Six particles on a line with contact forces, of masses 3, 3, 3, 1, 1 and 1

In the 1D continuum (ħ = 1), six particles with masses 3, 3, 3, 1, 1 and 1 have
H = p₁²/6 + p₂²/6 + p₃²/6 + p₄²/2 + p₅²/2 + p₆²/2 − 2δ(x₁₄) − 2δ(x₁₅) − 2δ(x₁₆) − 2δ(x₂₄) − 2δ(x₂₅) − 2δ(x₂₆) − 2δ(x₃₄) − 2δ(x₃₅) − 2δ(x₃₆) + δ(x₄₅) + δ(x₄₆) + δ(x₅₆).
E is the bottom of the spectrum at zero total momentum, with no exchange symmetry imposed. Here xᵢⱼ = xᵢ − xⱼ.

Final and intermediate bounds are rounded outwards (lower ones down, upper ones up). Percentage gaps come from the printed bounds.

1. Pairs. If the momentum k is conjugate to a separation x, the lowest level of ak² − gδ(x) is −g²/(4a). A sum of such terms is at least the sum of their minima, and repulsions can be dropped. If each particle splits its kinetic energy equally among its attractive pairs, they get a = 2/9, 2/9, 2/9, 2/9, 2/9, 2/9, 2/9, 2/9, 2/9, and E ≥ −(9·4/(2/9))/4 = −40.5.

2. Local energy. The kinks of ψ = exp(−(1/2)(3|x₁₄| + 3|x₁₅| + 3|x₁₆| + 3|x₂₄| + 3|x₂₅| + 3|x₂₆| + 3|x₃₄| + 3|x₃₅| + 3|x₃₆| − |x₄₅| − |x₄₆| − |x₅₆|)) cancel every δ. With the particles in a given order, ψ decays along each gap at a rate that sums the coefficients across it. Let Q = Σ (change of rate at a particle)²/(its mass). With rates in units of 1/2, Hψ/ψ = −(1/8)Q. Up to symmetry the orders are
123456: rates 9, 18, 27, 16, 7; Q = 9²/3 + 9²/3 + 9²/3 + 11² + 9² + 7² = 332
124356: rates 9, 18, 13, 16, 7; Q = 9²/3 + 9²/3 + 5² + 3²/3 + 9² + 7² = 212
124536: rates 9, 18, 13, 10, 7; Q = 9²/3 + 9²/3 + 5² + 3² + 3²/3 + 7² = 140
124563: rates 9, 18, 13, 10, 9; Q = 9²/3 + 9²/3 + 5² + 3² + 1² + 9²/3 = 116
142356: rates 9, 10, 13, 16, 7; Q = 9²/3 + 1² + 3²/3 + 3²/3 + 9² + 7² = 164
142536: rates 9, 10, 13, 10, 7; Q = 9²/3 + 1² + 3²/3 + 3² + 3²/3 + 7² = 92
142563: rates 9, 10, 13, 10, 9; Q = 9²/3 + 1² + 3²/3 + 3² + 1² + 9²/3 = 68
145236: rates 9, 10, 13, 10, 7; Q = 9²/3 + 1² + 3² + 3²/3 + 3²/3 + 7² = 92
412356: rates 7, 10, 13, 16, 7; Q = 7² + 3²/3 + 3²/3 + 3²/3 + 9² + 7² = 188
412536: rates 7, 10, 13, 10, 7; Q = 7² + 3²/3 + 3²/3 + 3² + 3²/3 + 7² = 116
By Barta's inequality the worst order, 123456, gives E ≥ −(1/8)·332 = −41.5.

3. The same ψ as a trial state. An order's weight is its relative multiplicity (1 unless marked) over the product of its rates:
Σ weights = 1/489888 + 1/235872 + 1/147420 + 1/189540 + 1/131040 + 1/81900 + 1/105300 + 1/81900 + 1/101920 + 1/63700 ≤ 0.000085399,
Σ weights·Q = 332/489888 + 212/235872 + 140/147420 + 116/189540 + 164/131040 + 92/81900 + 68/105300 + 92/81900 + 188/101920 + 116/63700 ≥ 0.010947,
so E ≤ −(1/8)·0.010947/0.000085399 ≤ −16.02.

Result: −40.5 ≤ E ≤ −16.02. Relative to the trial state's total binding, 16.02, the gaps are 153% (equal shares) and 159% (local energy). Orders equivalent to 123456 hold 2.4% of ψ², and those equivalent to 412536, with the largest weight, hold 18.4%.

Second case. Six particles with masses 1, 1, 1, 3, 3 and 3 have
H = p₁²/2 + p₂²/2 + p₃²/2 + p₄²/6 + p₅²/6 + p₆²/6 − 2δ(x₁₂) − 2δ(x₁₃) − 2δ(x₁₄) − 2δ(x₁₅) − 2δ(x₁₆) − 2δ(x₂₃) − 2δ(x₂₄) − 2δ(x₂₅) − 2δ(x₂₆) − 2δ(x₃₄) − 2δ(x₃₅) − 2δ(x₃₆) − δ(x₄₅) − δ(x₄₆) − δ(x₅₆).

1. Pairs. If each particle splits its kinetic energy equally among its pairs, they get a = 0.2, 0.2, 2/15, 2/15, 2/15, 0.2, 2/15, 2/15, 2/15, 2/15, 2/15, 2/15, 1/15, 1/15, 1/15, and E ≥ −(3·4/0.2 + 9·4/(2/15) + 3/(1/15))/4 = −93.75.

2. Local energy. The kinks of ψ = exp(−(1/2)(2|x₁₂| + 2|x₁₃| + 3|x₁₄| + 3|x₁₅| + 3|x₁₆| + 2|x₂₃| + 3|x₂₄| + 3|x₂₅| + 3|x₂₆| + 3|x₃₄| + 3|x₃₅| + 3|x₃₆| + 3|x₄₅| + 3|x₄₆| + 3|x₅₆|)) cancel every δ. With rates in units of 1/2, Hψ/ψ = −(1/8)Q. Up to symmetry the orders are
123456: rates 13, 22, 27, 24, 15; Q = 13² + 9² + 5² + 3²/3 + 9²/3 + 15²/3 = 380
124356: rates 13, 22, 25, 24, 15; Q = 13² + 9² + 3²/3 + 1² + 9²/3 + 15²/3 = 356
124536: rates 13, 22, 25, 22, 15; Q = 13² + 9² + 3²/3 + 3²/3 + 7² + 15²/3 = 380
124563: rates 13, 22, 25, 22, 13; Q = 13² + 9² + 3²/3 + 3²/3 + 9²/3 + 13² = 452
142356: rates 13, 22, 25, 24, 15; Q = 13² + 9²/3 + 3² + 1² + 9²/3 + 15²/3 = 308
142536: rates 13, 22, 25, 22, 15; Q = 13² + 9²/3 + 3² + 3²/3 + 7² + 15²/3 = 332
142563: rates 13, 22, 25, 22, 13; Q = 13² + 9²/3 + 3² + 3²/3 + 9²/3 + 13² = 404
145236: rates 13, 22, 25, 22, 15; Q = 13² + 9²/3 + 3²/3 + 3² + 7² + 15²/3 = 332
412356: rates 15, 22, 25, 24, 15; Q = 15²/3 + 7² + 3² + 1² + 9²/3 + 15²/3 = 236
412536: rates 15, 22, 25, 22, 15; Q = 15²/3 + 7² + 3² + 3²/3 + 7² + 15²/3 = 260
By Barta's inequality the worst order, 124563, gives E ≥ −(1/8)·452 = −56.5.

3. The same ψ as a trial state.
Σ weights = 1/2779920 + 1/2574000 + 1/2359500 + 1/2044900 + 1/2574000 + 1/2359500 + 1/2044900 + 1/2359500 + 1/2970000 + 1/2722500 ≤ 0.0000040903,
Σ weights·Q = 380/2779920 + 356/2574000 + 380/2359500 + 452/2044900 + 308/2574000 + 332/2359500 + 404/2044900 + 332/2359500 + 236/2970000 + 260/2722500 ≥ 0.0014306,
so E ≤ −(1/8)·0.0014306/0.0000040903 ≤ −43.71.

Result: −56.5 ≤ E ≤ −43.71. Relative to the trial state's total binding, 43.71, the gaps are 114% (equal shares) and 29.3% (local energy). Orders equivalent to 124563 hold 12.0% of ψ².

Third case. Six particles with masses 1, 1, 1, 3, 3 and 3 have
H = p₁²/2 + p₂²/2 + p₃²/2 + p₄²/6 + p₅²/6 + p₆²/6 − 3δ(x₁₂) − 3δ(x₁₃) − δ(x₁₄) − δ(x₁₅) − δ(x₁₆) − 3δ(x₂₃) − δ(x₂₄) − δ(x₂₅) − δ(x₂₆) − δ(x₃₄) − δ(x₃₅) − δ(x₃₆) − δ(x₄₅) − δ(x₄₆) − δ(x₅₆).

1. Pairs. If each particle splits its kinetic energy equally among its pairs, they get a = 0.2, 0.2, 2/15, 2/15, 2/15, 0.2, 2/15, 2/15, 2/15, 2/15, 2/15, 2/15, 1/15, 1/15, 1/15, and E ≥ −(3·9/0.2 + 9/(2/15) + 3/(1/15))/4 = −495/8 ≥ −61.88.

2. Local energy. The kinks of ψ = exp(−(3/4)(2|x₁₂| + 2|x₁₃| + |x₁₄| + |x₁₅| + |x₁₆| + 2|x₂₃| + |x₂₄| + |x₂₅| + |x₂₆| + |x₃₄| + |x₃₅| + |x₃₆| + 2|x₄₅| + 2|x₄₆| + 2|x₅₆|)) cancel every δ. With rates in units of 3/4, Hψ/ψ = −(9/32)Q. Up to symmetry the orders are
123456: rates 7, 10, 9, 10, 7; Q = 7² + 3² + 1² + 1²/3 + 3²/3 + 7²/3 = 236/3
124356: rates 7, 10, 13, 10, 7; Q = 7² + 3² + 3²/3 + 3² + 3²/3 + 7²/3 = 268/3
124536: rates 7, 10, 13, 12, 7; Q = 7² + 3² + 3²/3 + 1²/3 + 5² + 7²/3 = 308/3
124563: rates 7, 10, 13, 12, 7; Q = 7² + 3² + 3²/3 + 1²/3 + 5²/3 + 7² = 356/3
142356: rates 7, 12, 13, 10, 7; Q = 7² + 5²/3 + 1² + 3² + 3²/3 + 7²/3 = 260/3
142536: rates 7, 12, 13, 12, 7; Q = 7² + 5²/3 + 1² + 1²/3 + 5² + 7²/3 = 100
142563: rates 7, 12, 13, 12, 7; Q = 7² + 5²/3 + 1² + 1²/3 + 5²/3 + 7² = 116
145236: rates 7, 12, 13, 12, 7; Q = 7² + 5²/3 + 1²/3 + 1² + 5² + 7²/3 = 100
412356: rates 7, 12, 13, 10, 7; Q = 7²/3 + 5² + 1² + 3² + 3²/3 + 7²/3 = 212/3
412536: rates 7, 12, 13, 12, 7; Q = 7²/3 + 5² + 1² + 1²/3 + 5² + 7²/3 = 84
By Barta's inequality the worst order, 124563, gives E ≥ −(9/32)·(356/3) = −267/8 ≥ −33.38.

3. The same ψ as a trial state.
Σ weights = 1/44100 + 1/63700 + 1/76440 + 1/76440 + 1/76440 + 1/91728 + 1/91728 + 1/91728 + 1/76440 + 1/91728 = 11/81900 ≤ 0.00013432,
Σ weights·Q = (236/3)/44100 + (268/3)/63700 + (308/3)/76440 + (356/3)/76440 + (260/3)/76440 + 100/91728 + 116/91728 + 100/91728 + (212/3)/76440 + 84/91728 = 215/17199 ≥ 0.012500,
so E ≤ −(9/32)·0.012500/0.00013432 ≤ −26.17.

Result: −33.38 ≤ E ≤ −26.17. Relative to the trial state's total binding, 26.17, the gaps are 136% (equal shares) and 27.6% (local energy). Orders equivalent to 124563 hold 9.7% of ψ², and those equivalent to 123456, with the largest weight, hold 16.9%.